Sturmian bounds for H₅⁴⁺ as a piece of the body-centred cubic lattice

Nuclei 1–5, each of charge 1, are fixed at (0,0,1), (1,1,0), (1,1,2), (2,2,1) and (3,3,2), in units of 2.5/√3. An electron in ℝ³, at distances r₁, …, r₅ from them, has H = −½Δ − 1/r₁ − … − 1/r₅ in atomic units. We enclose its ground energy E.

Bounds are rounded outwards (lower ones down, upper ones up), and the ratios Mv/v up for E's lower bound and down for its upper one. Gaps and percentages of −E come from the printed bounds.

The point group is Cs, and no two sites are equivalent. The table gives the distances Rᵢⱼ, the potential of the other charges Zⱼ, and ⟨H⟩ (rounded up) in each nucleus's own 1s orbital. Distances, overlaps and matrices are shown rounded, but used unrounded.
site | to 1 | to 2 | to 3 | to 4 | to 5 | Σ Zⱼ/Rᵢⱼ | 1s energy
1 | 0 | 2.5 | 2.5 | 4.08 | 6.29 | 1.20 | −1.68
2 | 2.5 | 0 | 2.89 | 2.5 | 5 | 1.35 | −1.82
3 | 2.5 | 2.89 | 0 | 2.5 | 4.08 | 1.39 | −1.86
4 | 4.08 | 2.5 | 2.5 | 0 | 2.5 | 1.44 | −1.91
5 | 6.29 | 5 | 4.08 | 2.5 | 0 | 1.00 | −1.49
Site 4 gives E ≤ −1.91, and merging all 5 units of charge gives E ≥ −12.5.

In the inner product of −½Δ + k²/2, k/rᵢ = Σₙ Pᵢₙ/n, where Pᵢₙ projects on the n² Sturmians of shell n about site i (hydrogen orbitals, all with exponent k). So H ≥ −k²/2 exactly when K = Σ ZᵢPᵢₙ/n is at most k (Birman–Schwinger). Past shell N, replacing 1/n by 1/(N+1) raises K and gives a lower bound on E, while replacing it by 0 gives an upper bound. As Σₙ Pᵢₙ = 1, either leaves a finite matrix.

For N = 1, K ≤ 2.5 + ½Σ ZᵢPᵢ₁, and that sum's nonzero eigenvalues are those of Mᵢⱼ = S(Rᵢⱼ)Zⱼ, with the overlap S(R) = (1+kR)e^(−kR). For a positive v, the top one lies between the least and greatest (Mv)ᵢ/vᵢ (Collatz–Wielandt). At k = 3.05, S(2.5) = 0.0042, S(2.89) = 0.0015 and the rest are under 0.0005. With v = 1 the greatest ratio is 1.013. So K ≤ 2.5 + 1.013/2 ≤ 3.05, and E ≥ −4.65125.
For the upper bound, K ≥ Σ ZᵢPᵢ₁. At k = 1.35, S(2.5) = 0.150, S(2.89) = 0.099, S(4.08) = 0.026, S(5) = 0.0091 and S(6.29) = 0.0019. Here are M and a v:
M | 1 | 2 | 3 | 4 | 5 | v | Mv/v
1 | 1 | 0.150 | 0.150 | 0.026 | 0.002 | 2 | 1.489
2 | 0.150 | 1 | 0.099 | 0.150 | 0.009 | 3 | 1.351
3 | 0.150 | 0.099 | 1 | 0.150 | 0.026 | 3 | 1.357
4 | 0.026 | 0.150 | 0.150 | 1 | 0.150 | 3 | 1.366
5 | 0.002 | 0.009 | 0.026 | 0.150 | 1 | 1 | 1.559
So K reaches 1.351 ≥ 1.35, and E ≤ −0.91125.

More shells, with k tuned, give these bounds in interval arithmetic. Only functions invariant under Cs are needed, as the ground state is positive.
N | functions | tail 5/(N+1) | lower | upper | gap/(−E) | time
1 | 5 | 5/2 | −4.52 | −0.93 | 171% | 40 ms
2 | 20 | 5/3 | −2.82 | −1.33 | 71% | 40 ms
3 | 50 | 5/4 | −2.31 | −1.70 | 29% | 30 ms
4 | 100 | 1 | −2.19 | −1.91 | 13% | 40 ms
6 | 280 | 5/7 | −2.122 | −2.063 | 2.8% | 90 ms
8 | 600 | 5/9 | −2.111 | −2.089 | 1.0% | 0.4 s
12 | 1820 | 5/13 | −2.1056 | −2.0990 | 0.31% | 3.8 s
From N = 8 to 12 the gap falls like N^−3.0. The upper bound passes site 4's −1.91 by N = 6. An uncertified Ritz calculation in 251 Gaussians gives −2.1031.

A cut only misprices the weight beyond it. Here, uncertified, are the N = 12 trial state's weights ⟨Pᵢₙ⟩ in percent, the Gaussians' ⟨1/rᵢ⟩ = −∂E/∂Zᵢ, and the same derivative of the N = 2 lower bound.
site | n=1 | 2 | 3 | 4 | 5 | 6 | 7 | n>7 | ⟨1/rᵢ⟩ | at N=2
1 | 6.4 | 13.7 | 26.0 | 27.2 | 14.0 | 5.2 | 2.6 | 4.9 | 0.423 | 0.994
2 | 18.2 | 24.5 | 28.9 | 19.1 | 4.6 | 1.4 | 0.9 | 2.4 | 0.590 | 1.11
3 | 23.7 | 27.2 | 26.9 | 15.2 | 3.0 | 1.3 | 0.7 | 2.0 | 0.650 | 1.12
4 | 26.1 | 25.5 | 24.6 | 15.5 | 4.4 | 1.2 | 0.8 | 1.9 | 0.665 | 1.13
5 | 0.8 | 3.1 | 11.2 | 23.1 | 26.1 | 17.9 | 8.5 | 9.3 | 0.280 | 0.776
So ⟨−½Δ⟩ ≈ −2.103 + 0.423 + 0.590 + 0.650 + 0.665 + 0.280 ≈ 0.51. Cutting only some sites from 8 shells to 2 drops the lower bound from −2.111 to −2.301 for {5} (9.1% of −E), −2.233 for {1} (5.8%), −2.170 for {2} (2.8%), −2.165 for {4} (2.6%) and −2.159 for {3} (2.3%).

Taking one nucleus away, with the others fixed, releases its repulsion less the rise in E:
removed | N | new E | repulsion lost | net energy released
1 | 10 | [−1.7661, −1.7580] | [1.2038, 1.2039] | [0.856, 0.871]
2 | 13 | [−1.6575, −1.6523] | [1.3464, 1.3465] | [0.893, 0.905]
3 | 10 | [−1.628, −1.615] | [1.3913, 1.3914] | [0.900, 0.921]
4 | 10 | [−1.654, −1.641] | [1.4449, 1.4450] | [0.980, 1.000]
5 | 16 | [−1.8500, −1.8481] | [1.0038, 1.0039] | [0.7463, 0.7549]
Losing nucleus 4 provably releases most among these.